Positive kernels for the spin-½ chain with XX couplings (1/r)(1/2)^(r − 1) and short-range XX bonds

Each site n ∈ ℤ has a spin Sₙ of length ½ (ħ = 1), and

H = Σₙ Σᵣ J(r) (SˣₙSˣₙ₊ᵣ + SʸₙSʸₙ₊ᵣ) + Σₙ [−0.5 (SˣₙSˣₙ₊₁ + SʸₙSʸₙ₊₁)],

with J(r) = (1/r)(1/2)^(r − 1) for every r ≥ 1. Bound the ground-state energy per site, e, with no cut-off on the range.

Bounds are rounded outwards (lower ones down, upper ones up), and each term of a lower bound, such as the self-energy, is rounded down. Gaps and percentages come from the printed numbers.

For a block of ℓ adjacent spins with total spin T, let Q(ℓ) = (Tˣ)² + (Tʸ)² ≥ 0. Summed over positions, it holds each pair at distance r < ℓ with weight 2(ℓ − r), and each [(Sˣₙ)² + (Sʸₙ)²] with weight ℓ. Since J = 1, 1/4, 1/12, 1/32, 1/80, 1/192, … is convex, the numbers a(ℓ) = [J(ℓ − 1) − 2J(ℓ) + J(ℓ + 1)]/2 are positive: a(4) = 1/60, a(5) = 11/1920, a(6) ≈ 0.00216, a(7) ≈ 0.000860, …. Per site, the sum of a(ℓ)Q(ℓ) over ℓ ≥ 4 is ½G(0) [(Sˣₙ)² + (Sʸₙ)²] + Σᵣ G(r) [SˣₙSˣₙ₊ᵣ + SʸₙSʸₙ₊ᵣ], where G equals J for r ≥ 3 and continues inwards along a straight line, G(2) = 13/96, G(1) = 3/16 and G(0) = 23/96. G is called a positive kernel because this operator is nonnegative. Odd blocks have half-integer spin and Q ≥ 1/2, so it is even at least (1/2)[a(5) + a(7) + …] ≥ 0.0033.

Taking that operator out of H leaves J − G = 13/16 at r = 1 and 11/96 at r = 2, the short-range terms, and the self-energy −(23/192) [(Sˣₙ)² + (Sʸₙ)²] = −23/384. Apart from that constant, this is the sum of the translates of

K = (5/32) (Sˣ₁Sˣ₂ + Sʸ₁Sʸ₂ + Sˣ₂Sˣ₃ + Sʸ₂Sʸ₃) + (11/96) (Sˣ₁Sˣ₃ + Sʸ₁Sʸ₃),

and so at least K's lowest level per site. The sectors of K begin at (11 − √1921)/384 ≈ −0.0855 for total Sᶻ = ±½ (3 states) and 0 for ±3/2 (1). So e ≥ −0.0855 − 0.0599 + 0.0033 = −0.1421.

A matrix-product state of bond dimension 24, with blocks of over 49 spins bounded piecewise by Cauchy–Schwarz, gives e ≤ −0.1273. It has ⟨Q(4)⟩ = 0.48, ⟨Q(5)⟩ = 0.54, ⟨Q(6)⟩ = 0.52, ⟨Q(7)⟩ = 0.57 and ⟨Q(12)⟩ = 0.60. Its Σ a(ℓ)[⟨Q(ℓ)⟩ − min Q(ℓ)] over 4 ≤ ℓ ≤ 49 is 0.00969, which is 65% of the gap from −0.1273 down to −0.1421.

Using only blocks with ℓ ≥ 6 gives G(0), …, G(4) ≈ 0.0490, 0.0417, 0.0344, 0.0271, 0.01979, so J − G ≈ 0.9583, 0.2156, 0.0562, 0.0115. Sharing each remaining term unevenly among its copies on five spins gives

K = 0.1 (Sˣ₁Sˣ₂ + Sʸ₁Sʸ₂) + 0.12915 (Sˣ₂Sˣ₃ + Sʸ₂Sʸ₃) + 0.12915 (Sˣ₃Sˣ₄ + Sʸ₃Sʸ₄) + 0.1 (Sˣ₄Sˣ₅ + Sʸ₄Sʸ₅) + 0.08 (Sˣ₁Sˣ₃ + Sʸ₁Sʸ₃) + 0.0556 (Sˣ₂Sˣ₄ + Sʸ₂Sʸ₄) + 0.08 (Sˣ₃Sˣ₅ + Sʸ₃Sʸ₅) + 0.0281 (Sˣ₁Sˣ₄ + Sʸ₁Sʸ₄) + 0.0281 (Sˣ₂Sˣ₅ + Sʸ₂Sʸ₅) + 0.0115 (Sˣ₁Sˣ₅ + Sʸ₁Sʸ₅).

The sectors of K begin at −0.1218 for total Sᶻ = ±½, −0.079 for ±3/2 and 0 for ±5/2. So e ≥ −0.1218 − 0.0123 (self-energy) + 0.0005 (odd blocks) − 0.0001 (rounding of the couplings) = −0.1337.

Below, couplings that fit in a cluster are bounded by minimizing over density matrices with equal left and right marginals. The longer ones are each set to their least value, −0.5 J(r), or absorbed in a kernel that equals J at those distances. It is the straight line, or an optimized one that may hold any squares of weighted sums of 25 adjacent spins and reweight the odd blocks. A gap is the distance to −0.1273 as a fraction of |e| ≈ 0.1273.

spins | ΣJ beyond the cluster | bond by bond | gap | straight line | gap | optimized | gap | its time
3 | 0.14 | −0.194 | 52% | −0.142 | 12% | −0.142 | 12% | 0.1 s
4 | 0.053 | −0.180 | 41% | −0.142 | 12% | −0.142 | 12% | 0.2 s
5 | 0.022 | −0.142 | 12% | −0.1333 | 4.7% | −0.1332 | 4.6% | 0.2 s
6 | 0.0092 | −0.140 | 10% | −0.1333 | 4.7% | −0.1332 | 4.6% | 0.3 s
7 | 0.0040 | −0.1321 | 3.8% | −0.1305 | 2.5% | −0.13041 | 2.4% | 0.3 s
8 | 0.0018 | −0.1317 | 3.5% | −0.1305 | 2.5% | −0.13041 | 2.4% | 2 s

Altogether −0.13041 ≤ e ≤ −0.1273. The lower bound comes from the table's optimized entry for eight spins, by a separate certificate that is not printed. On eight spins the optimized kernel leaves a gap of 0.00311, 1.4 times smaller than the 0.0044 from bounding far bonds one by one. The kernels there, and the uncertified means of SˣₙSˣₙ₊ᵣ + SʸₙSʸₙ₊ᵣ, are:

r | J | straight-line G | optimized G | mean with the optimized G | in the trial state
0 | – | 0.00532 | 0.00627 | – | –
1 | 1.0 | 0.00477 | 0.00547 | −0.306 | −0.292
2 | 0.25 | 0.00423 | 0.00499 | 0.120 | 0.094
3 | 0.083 | 0.00369 | 0.00427 | −0.109 | −0.072
4 | 0.031 | 0.00315 | 0.00366 | 0.096 | 0.052
5 | 0.013 | 0.00260 | 0.00303 | −0.109 | −0.043
6 | 0.0052 | 0.00206 | 0.00232 | 0.120 | 0.032
7 | 0.0022 | 0.00152 | 0.00173 | −0.306 | −0.027